A spin glass with local fields on the diamond lattice, repeating every 16 sites

The infinite diamond lattice has sites (0,0,0), (1,1,1), repeated with periods (2,2,0), (2,0,2) and (0,2,2), with metric R² = x² + y² + z². Spins σ = ±1 have H = −Σ J σσ′ − Σ η σ, with bonds on the pairs at R² = 3. The couplings have periods (4,4,0), (4,0,4) and (0,4,4). A cell's sites are a (0,0,0), b (2,2,0), c (1,1,1), d (3,3,1), e (2,0,2), f (0,2,2), g (4,2,2), h (2,4,2), i (3,1,3), j (1,3,3), k (5,3,3), l (3,5,3), m (2,2,4), n (4,4,4), o (3,3,5), p (5,5,5). Two letters name a bond, which may cross into the next cell. Unless listed, J = 1 and η = 0.

Sample 1: J = −1 on bc, bl, eo, fj, hj; η = −1 on c, d, k; η = 1 on f, h, m; η = −2 on j, p; η = 2 on l.
Sample 2: J = −1 on ac, ek, kn, no; η = −1 on d, j; η = 1 on g, k; η = 2 on h, i, o.
Sample 3: J = −1 on bl, gk, kn, mo; η = −1 on d, l; η = 1 on h, i; η = −2 on b, c, p; η = 2 on o.
Sample 4: J = −1 on ek; η = −1 on i, l; η = 1 on b, m, p; η = −2 on g, h; η = 2 on j.

Bound each sample's ground-state energy per cell, E₀, over all configurations of the infinite lattice.

Per cell, E = −S + 2W, where S is the sum of the strengths |J| and |η|, and W is that sum over the broken (positive) terms. A loop with a negative product of J, or a path [a…b] with a negative product of J and its two end fields, must break one of these terms. If such loops and paths are weighted so that those through each term add to at most its strength, their total weight is at most W. Those tried here repeat no letter, paths have at most 6 terms, and loops must close in the infinite lattice.

Sample 1 has S = 44. Its shortest candidates have 3 terms ([cf], [dh], [hp], [jm], [mp]), and the best weights give W ≥ 3. Breaking cf, h, m in every cell (a single letter is a field) would pay for these, but gives [cbl] no break. Allowing up to 4, 5, 6 terms (18, 66, 182 candidates) gives 5, 6, 8.
The certificate puts weight 1 on [cf], [hp], [jm], [dhj], [knl], bceigd, ekgpmo, [lfonp]. So E₀ ≥ −44 + 2·8 = −28.
Setting σ = +1 only on f, h, l breaks bc, cf, dh, eo, fo, hp, ln, m, so W = 8 and E₀ = −28. The shortest loops and paths proved 38% of W. A ground state can break terms with spare strength only at zero density, and here these are ac, ad, ai, aj, bk, bl, fj, hl, im.

Sample 2 has S = 42. Its shortest candidates have 3 terms ([dg], [dh], [hj]), and the best weights give W ≥ 2. Breaking hj, d in every cell would pay for these, but gives [imj] no break. Allowing up to 4, 5, 6 terms (13, 37, 129 candidates) gives 3, 5, 6.
The certificate puts weight 1 on [dg], [hj], [iek], [hlno], aceomj, bdhpnk. So E₀ ≥ −42 + 2·6 = −30.
Setting σ = +1 on the whole cell breaks ac, ek, kn, no, d, j, so W = 6 and E₀ = −30. The shortest loops and paths proved 33% of W. Strength is spare on ad, ai, bc, bl, cf, fj, fl, fo, gi, gk, gp, im, mp, i, o.

Sample 3 has S = 44. Its shortest candidates have 3 terms ([bl], [dh], [hl], [hp]), and the best weights give W ≥ 2. Breaking bl, h in every cell would pay for these, but gives [cfo] no break. Allowing up to 4, 5, 6 terms (19, 49, 173 candidates) gives 5, 6, 8.
The certificate puts weight 1 on [bl], [hp], [cfo], [ceo], [igp], [bkgd], eimpnk, hjmonl. So E₀ ≥ −44 + 2·8 = −28.
Setting σ = +1 only on k breaks bk, bl, ek, mo, h, i, o, so W = 8 and E₀ = −28. The shortest loops and paths proved 25% of W. Strength is spare on ac, ad, ai, aj, bc, bd, dh, fj, fl.

Sample 4 has S = 43. Its shortest candidates have 3 terms ([bl], [gp], [hj], [hp], [im]), and the best weights give W ≥ 4. Breaking bl, hj, im, p in every cell would pay for these, but gives [bdh] no break. Allowing up to 4, 5, 6 terms (21, 54, 154 candidates) gives 5, 11/2, 6.
The certificate puts weight 1 on [bl], [gp], [hj], [im], [giaj], acekgd. So E₀ ≥ −43 + 2·6 = −31.
Setting σ = −1 on the whole cell breaks ek, b, j, m, p, so W = 6 and E₀ = −31. The shortest loops and paths proved 67% of W. Strength is spare on bc, bd, bk, cf, dh, ei, eo, fj, fl, fo, hl, hp, jm, kn, ln, mo, mp, no, np, h.

All this took 0.1 s, with the cell's loops and paths already listed.